The occupation of π₅ in o-xylylene from energy bounds alone

o-Xylylene, C₈H₈, is the planar ring C(CH₂)–C(CH₂)–CH–CH–CH–CH, numbered 1 to 6 in that order, with C7 on C1 and C8 on C2. The ring atoms lie on a circle in the yz plane, with z pointing from its centre to the middle of C1–C2 and numbers increasing from +z towards +y, and outside bonds are radial (120° angles within substituents). Its bonds, and their symmetric copies, are C1–C2 = 1.52, C2–C3 = 1.46, C3–C4 = 1.36, C4–C5 = 1.45, C1–C7 = 1.36 and C–H = 1.09 Å. Ĥ is the Coulomb Hamiltonian of 8 π electrons (48 more are frozen) in 8 orbitals: π₁² π₂² π₃² π₄² of Hartree–Fock (RHF) in cc-pVDZ, and the 4 virtual π combinations closest to the STO-3G space. Its rounded integrals define a finite-basis problem, not the continuum one. Energies are in mEh, with totals counted from E(RHF) = −307.559 Eh. The Fock levels are π₁ −504 (18% each on C1 and C2), π₂ −387 (19% each on C3 and C6), π₃ −386 (21% each on C4 and C5), π₄ −261 (22% each on C7 and C8), π₅ 143 (21% each on C7 and C8), π₆ 299 (20% each on C3 and C6), π₇ 301 (21% each on C4 and C5) and π₈ 472 (19% each on C1 and C2). Percentages are uncertified weights of orbitals on atoms and, below, of vectors in excitations i → a of the RHF determinant (only the largest are listed).

ψ is the lowest of 900 ¹A₁ states (in C₂v), and A is the occupation of π₅, the number of electrons in that orbital. Operators are projected on these states. Enclose ⟨A⟩ in ψ from the concavity of the lowest energy of Ĥ + λA, using a sharp floor under the second level and these trial states, found anew at each λ in fixed orbitals: configuration interaction truncated by excitation rank. Bounds are rounded outwards. Widths are taken from the printed bounds; other table entries, intermediate steps and diagnostics use unrounded values.

As exceptions, the worked example's bounds on ⟨A⟩, its δ, each λ* and ratios quoted in the text come from the printed numbers. The Ritz bound U is rounded up, and Temple's L down.

The RHF value is 0. A's spectrum lies between A₋ = 0 and A₊ = 2. With ψ as a trial state, the lowest ¹A₁ level of Ĥ + λA obeys E₀(λ) ≤ E₀(0) + λ⟨A⟩. So ⟨A⟩ is enclosed by a Ritz bound U ≥ E₀(0) and Temple's L = E − σ²/(β − E) ≤ E₀(±λ), where E and σ are a trial state's mean energy and spread. β is the second level (at λ = 0, 31% π₄² → π₅²) rounded down, and is proved by an untimed Cholesky factorization after lifting the lowest state. λ is in mEh.

CISDTQ5 (819 functions) has U = −103.10. At λ = 100, L = −92.670 − 20.594²/(230 + 92.670) ≈ −93.99, so ⟨A⟩ ≥ (−93.99 + 103.10)/100 ≈ 0.09. At λ = −50, L = −110.910 − 26.954²/(83 + 110.910) ≈ −114.66, so ⟨A⟩ ≤ (−103.10 + 114.66)/50 ≈ 0.24.
λ | E | σ | β | L | ⟨A⟩
−200 | −192.20 | 36.1 | −106 | −207.33 | ≤ 0.53
−100 | −122.55 | 30.5 | 13 | −129.42 | ≤ 0.27
−50 | −110.91 | 27.0 | 83 | −114.66 | ≤ 0.24
−20 | −105.93 | 25.3 | 122 | −108.74 | ≤ 0.29
−10 | −104.48 | 24.8 | 134 | −107.06 | ≤ 0.40
0 | −103.11 | 24.3 | 146 | −105.49 | –
20 | −100.60 | 23.4 | 167 | −102.65 | ≥ 0.02
50 | −97.28 | 22.2 | 195 | −98.98 | ≥ 0.08
100 | −92.67 | 20.6 | 230 | −93.99 | ≥ 0.09
200 | −85.69 | 18.1 | 267 | −86.62 | ≥ 0.08
500 | −73.42 | 13.8 | 300 | −73.93 | ≥ 0.05

Summed over excited states, the uncertified curvature −E₀″(0) is χ = 2×0.160²/249 (31% π₄² → π₅²) + 2×0.0932²/320 (8.1% π₃ → π₆) + 2×0.151²/463 (14% π₂ π₄ → π₅ π₆) + 2×0.116²/496 (18% π₁ → π₅) + … ≈ 0.000770. If the uncertainty δ = U − L(0) = 2.39 and χ stayed constant, ±λ would give a width of 2δ/λ + χλ, which is least, 0.12, at λ* = √(4.78/0.000770) ≈ 79. Of the actual 0.15, rounding aside, about 57% comes from the errors of L, 37% from curvature and the rest from the error of U.

For each trial space, trying round λ in a range set by λ*, the excitation gap and A's spread, and with the width in units of 0.134, the distance from RHF's 0 to the uncertified true 0.134:
trial | dimension | ms each | δ | λ* | best λ tried | lower | upper | width
RHF | 1 | <0.1 | 500 | 1100 | 1000, −50 | A₋ | A₊ | 15
CISD | 81 | 0.5 | 51 | 360 | 1000, −100 | 0.0 | 1.5 | 11
CISDT | 289 | 4 | 48 | 350 | 1000, −100 | 0.0 | 1.4 | 10
CISDTQ | 611 | 22 | 2.8 | 85 | 100, −50 | 0.08 | 0.25 | 1.3
CISDTQ5 | 819 | 39 | 2.4 | 79 | 100, −50 | 0.09 | 0.24 | 1.1
CISDTQ56 | 891 | 46 | 0.040 | 10 | ±10 | 0.126 | 0.143 | 0.13

From CISDTQ5 to CISDTQ56, δ shrinks 60-fold and the width 8.8-fold. The largest changes of occupation from RHF are π₂ −0.069, π₃ −0.070, π₄ −0.126, π₅ +0.134 and π₇ +0.069 (uncertified).